How heavy must a charge −1/2 be to bind to a one-electron ion of nuclear charge 12/13?

In atomic units and in the continuum, two distinguishable particles around a fixed centre 3 have H = p₁²/2 + p₂²/(2m) − 12/(13r₁₃) − 6/(13r₂₃) + 1/(2r₁₂). Bound m*, the infimum of the masses m for which H has a level below its continuum.

Final and intermediate bounds are rounded outwards (lower ones down, upper ones up), with their coefficients rounded in the safe direction. Gaps come from the printed bounds.

1. Projection. For m ≤ 3 the threshold is −72/169, and states with particle 1 outside e^(−12r/13) have at least −18/169 − 18m/169 ≥ −72/169. With P the projector on that orbital, 1/r₁₂ ≥ P/√(r² + 1.88²), where r = r₂₃, by Cauchy–Schwarz and ⟨r₁₃²⟩ = 169/48 ≤ 1.88². So nothing binds unless particle 2 binds in −W, with rW = (1/2)(12/13 − u/√(1 + u²)) and u = r/1.88. W is positive only for u < 2.4.

2. Hardy. Nothing binds if r²W ≤ 1/(8m). The slope of u²/√(1 + u²) is u(u² + 2)/(1 + u²)^(3/2), which rises until u = √2 and then stays above 1. The maximum of (12/13)u − u²/√(1 + u²) lies at or below u = 0.65, since 0.65·2.4225/1.4225^(3/2) ≥ 12/13. There it equals u²/(1 + u²)^(3/2), which increases up to √2. So it's at most 0.65²/1.4225^(3/2) ≤ 0.250, and m* ≥ 1/(8·(1/2)·1.88·0.250) = 25/47 ≥ 0.531.

3. Bargmann. Binding needs 2m∫rW₊dr > 1. The integral is (1/2)·1.88·[(12/13)u − √(1 + u²)] between 0 and 2.4, or 188/325, so m* ≥ 1/(2·(188/325)) = 325/376 ≥ 0.864.

4. Glaser, Grosse, Martin and Thirring. Binding needs 6m²∫r³W₊²dr ≥ 1. Here ∫u(12/13 − u/√(1 + u²))₊²du = (313/338)·2.4² − (12/13)·(2.4·2.6 − ln(5)) − ln(2.6) ≤ 0.105, so m* ≥ 1/((1/2)·1.88·√(6·0.105)) ≥ 1.340.

5. Binding at m = 2.4. The two atoms now lie at −72/169 and −216/845, and E is the bottom of H's spectrum. Any state's mean energy bounds E from above. Put r₁₂ = x + y, r₁₃ = x + z, r₂₃ = y + z, with volume r₁₂r₁₃r₂₃ dx dy dz. For the weight exp(−αx − βy − γz), let Π = αβγ. In units of 1/Π³, the overlap (the integral of 1) is 2(α + β + γ)(αβ + αγ + βγ) − 4Π, and the integral of 1/r₁₂ is 2α²β² + (α + β + γ)Π. By parts, ψ = e^(−F) has ⟨p²⟩ = ⟨∇²F⟩/2. Between two exponentials with exponents a, b and a′, b′ at a particle, its p² gives (a + b)(a′ + b′) − (ab′ + a′b)(1 − cos θ), with θ the angle there, and the integral of 1 − cos θ₁ is 4α²(β + γ). Take ψ = φ + χ/3, with φ = exp(2r₁₂ − 6r₁₃ − 9r₂₃) and χ = exp(−7r₁₃ − 2r₂₃).
φ² has (α, β, γ) = (8, 14, 30), Π = 3360 and overlap 2·52·772 − 4·3360 = 66848. 1/r₁₂ gives 2·112² + 174720 = 199808, 1/r₁₃ gives 2·240² + 174720 = 289920 and 1/r₂₃ gives 2·420² + 174720 = 527520.
Then p₁² gives −2·199808 + 6·289920 = 1339904 and p₂² gives −2·199808 + 9·527520 = 4348064. The kinetic energy is (1/2)·1339904 + (5/24)·4348064 = 4727396/3 and the net attraction is −(1/2)·199808 + (12/13)·289920 + (6/13)·527520 = 5345408/13.
φχ has (α, β, γ) = (11, 9, 24), Π = 2376 and overlap 2·44·579 − 4·2376 = 41448. 1/r₁₂ gives 2·99² + 104544 = 124146, 1/r₁₃ gives 2·264² + 104544 = 243936 and 1/r₂₃ gives 2·216² + 104544 = 197856. The three 1 − cos θ give 15972, 11340 and 46080.
Then p₁² gives 28·41448 + 14·15972 = 1384152 and p₂² gives 14·41448 + 4·11340 = 625632. The kinetic energy is (1/2)·1384152 + (5/24)·625632 = 822416 and the net attraction is −(1/2)·124146 + (12/13)·243936 + (6/13)·197856 = 3307419/13.
χ² has (α, β, γ) = (14, 4, 18), Π = 1008 and overlap 2·36·380 − 4·1008 = 23328. 1/r₁₂ gives 2·56² + 36288 = 42560, 1/r₁₃ gives 2·252² + 36288 = 163296 and 1/r₂₃ gives 2·72² + 36288 = 46656.
Then p₁² gives 7·163296 = 1143072 and p₂² gives 2·46656 = 93312. The kinetic energy is (1/2)·1143072 + (5/24)·93312 = 590976 and the net attraction is −(1/2)·42560 + (12/13)·163296 + (6/13)·46656 = 1962848/13.
Relative to φ², the other two have the weights (2/3)·(140/99)³ ≈ 1.885330 and (1/9)·(10/3)³ ≈ 4.115226. The sums are about 240991.1 for the norm, 5558324 for the kinetic energy and 1512196 for the attraction.
Multiplying the exponents by λ gives ⟨H⟩ ≤ 23.0645λ² − 6.27490λ. At λ ≈ 0.1360, E ≤ −6.27490²/(4·23.0645) ≤ −0.42678. That is below −72/169.

Result: 1.340 ≤ m* ≤ 2.4. Relative to the mass at which the two atoms are degenerate, 4, the gaps are 46.7% (Hardy), 38.4% (Bargmann) and 26.5% (squared potential).

Second case. Two distinguishable particles around a fixed centre 3 have H = p₁²/2 + p₂²/(2m) − 12/(13r₁₃) − 36/(65r₂₃) + 0.6/r₁₂.

1. Projection. For m ≤ 25/12 the threshold is −72/169, and states with particle 1 outside e^(−12r/13) have at least −18/169 − 648m/4225 ≥ −72/169. With P the projector on that orbital, 1/r₁₂ ≥ P/√(r² + 1.88²), where r = r₂₃, by Cauchy–Schwarz and ⟨r₁₃²⟩ = 169/48 ≤ 1.88². So nothing binds unless particle 2 binds in −W, with rW = 0.6(12/13 − u/√(1 + u²)) and u = r/1.88. W is positive only for u < 2.4.

2. Hardy. Nothing binds if r²W ≤ 1/(8m). The maximum of (12/13)u − u²/√(1 + u²) lies at or below u = 0.65, since 0.65·2.4225/1.4225^(3/2) ≥ 12/13. There it equals u²/(1 + u²)^(3/2), which increases up to √2. So it's at most 0.65²/1.4225^(3/2) ≤ 0.250, and m* ≥ 1/(8·0.6·1.88·0.250) = 125/282 ≥ 0.443.

3. Bargmann. Binding needs 2m∫rW₊dr > 1. The integral is 0.6·1.88·[(12/13)u − √(1 + u²)] between 0 and 2.4, or 1128/1625, so m* ≥ 1/(2·(1128/1625)) = 1625/2256 ≥ 0.720.

4. Glaser, Grosse, Martin and Thirring. Binding needs 6m²∫r³W₊²dr ≥ 1. Here ∫u(12/13 − u/√(1 + u²))₊²du = (313/338)·2.4² − (12/13)·(2.4·2.6 − ln(5)) − ln(2.6) ≤ 0.105, so m* ≥ 1/(0.6·1.88·√(6·0.105)) ≥ 1.116.

5. Binding at m = 2.1. The two atoms now lie at −72/169 and −6804/21125, and E is the bottom of H's spectrum. Take ψ = φ + 0.8χ, with φ = exp(r₁₂ − 4r₁₃ − 9r₂₃) and χ = exp(r₁₂ − 7r₁₃ − 4r₂₃).
φ² has (α, β, γ) = (6, 16, 26), Π = 2496 and overlap 2·48·668 − 4·2496 = 54144. 1/r₁₂ gives 2·96² + 119808 = 138240, 1/r₁₃ gives 2·156² + 119808 = 168480 and 1/r₂₃ gives 2·416² + 119808 = 465920.
Then p₁² gives −138240 + 4·168480 = 535680 and p₂² gives −138240 + 9·465920 = 4055040. The kinetic energy is (1/2)·535680 + (5/21)·4055040 = 8633280/7 and the net attraction is −0.6·138240 + (12/13)·168480 + (36/65)·465920 = 330624.
φχ has (α, β, γ) = (9, 11, 24), Π = 2376 and overlap 2·44·579 − 4·2376 = 41448. 1/r₁₂ gives 2·99² + 104544 = 124146, 1/r₁₃ gives 2·216² + 104544 = 197856 and 1/r₂₃ gives 2·264² + 104544 = 243936. The three 1 − cos θ give 11340, 15972 and 46080.
Then p₁² gives 18·41448 + 11·11340 = 870804 and p₂² gives 24·41448 + 13·15972 = 1202388. The kinetic energy is (1/2)·870804 + (5/21)·1202388 = 5051794/7 and the net attraction is −0.6·124146 + (12/13)·197856 + (36/65)·243936 = 15811362/65.
χ² has (α, β, γ) = (12, 6, 22), Π = 1584 and overlap 2·40·468 − 4·1584 = 31104. 1/r₁₂ gives 2·72² + 63360 = 73728, 1/r₁₃ gives 2·264² + 63360 = 202752 and 1/r₂₃ gives 2·132² + 63360 = 98208.
Then p₁² gives −73728 + 7·202752 = 1345536 and p₂² gives −73728 + 4·98208 = 319104. The kinetic energy is (1/2)·1345536 + (5/21)·319104 = 5241216/7 and the net attraction is −0.6·73728 + (12/13)·202752 + (36/65)·98208 = 12825216/65.
Relative to φ², the other two have the weights 1.6·(104/99)³ ≈ 1.854874 and 0.64·(52/33)³ ≈ 2.504080. The sums are about 208912 for the norm, 4446880 for the kinetic energy and 1275910 for the attraction.
Multiplying the exponents by λ gives ⟨H⟩ ≤ 21.2860λ² − 6.10740λ. At λ ≈ 0.1435, E ≤ −6.10740²/(4·21.2860) ≤ −0.43808. That is below −72/169.

Result: 1.116 ≤ m* ≤ 2.1. Relative to the mass at which the two atoms are degenerate, 25/9, the gaps are 59.7% (Hardy), 49.7% (Bargmann) and 35.4% (squared potential).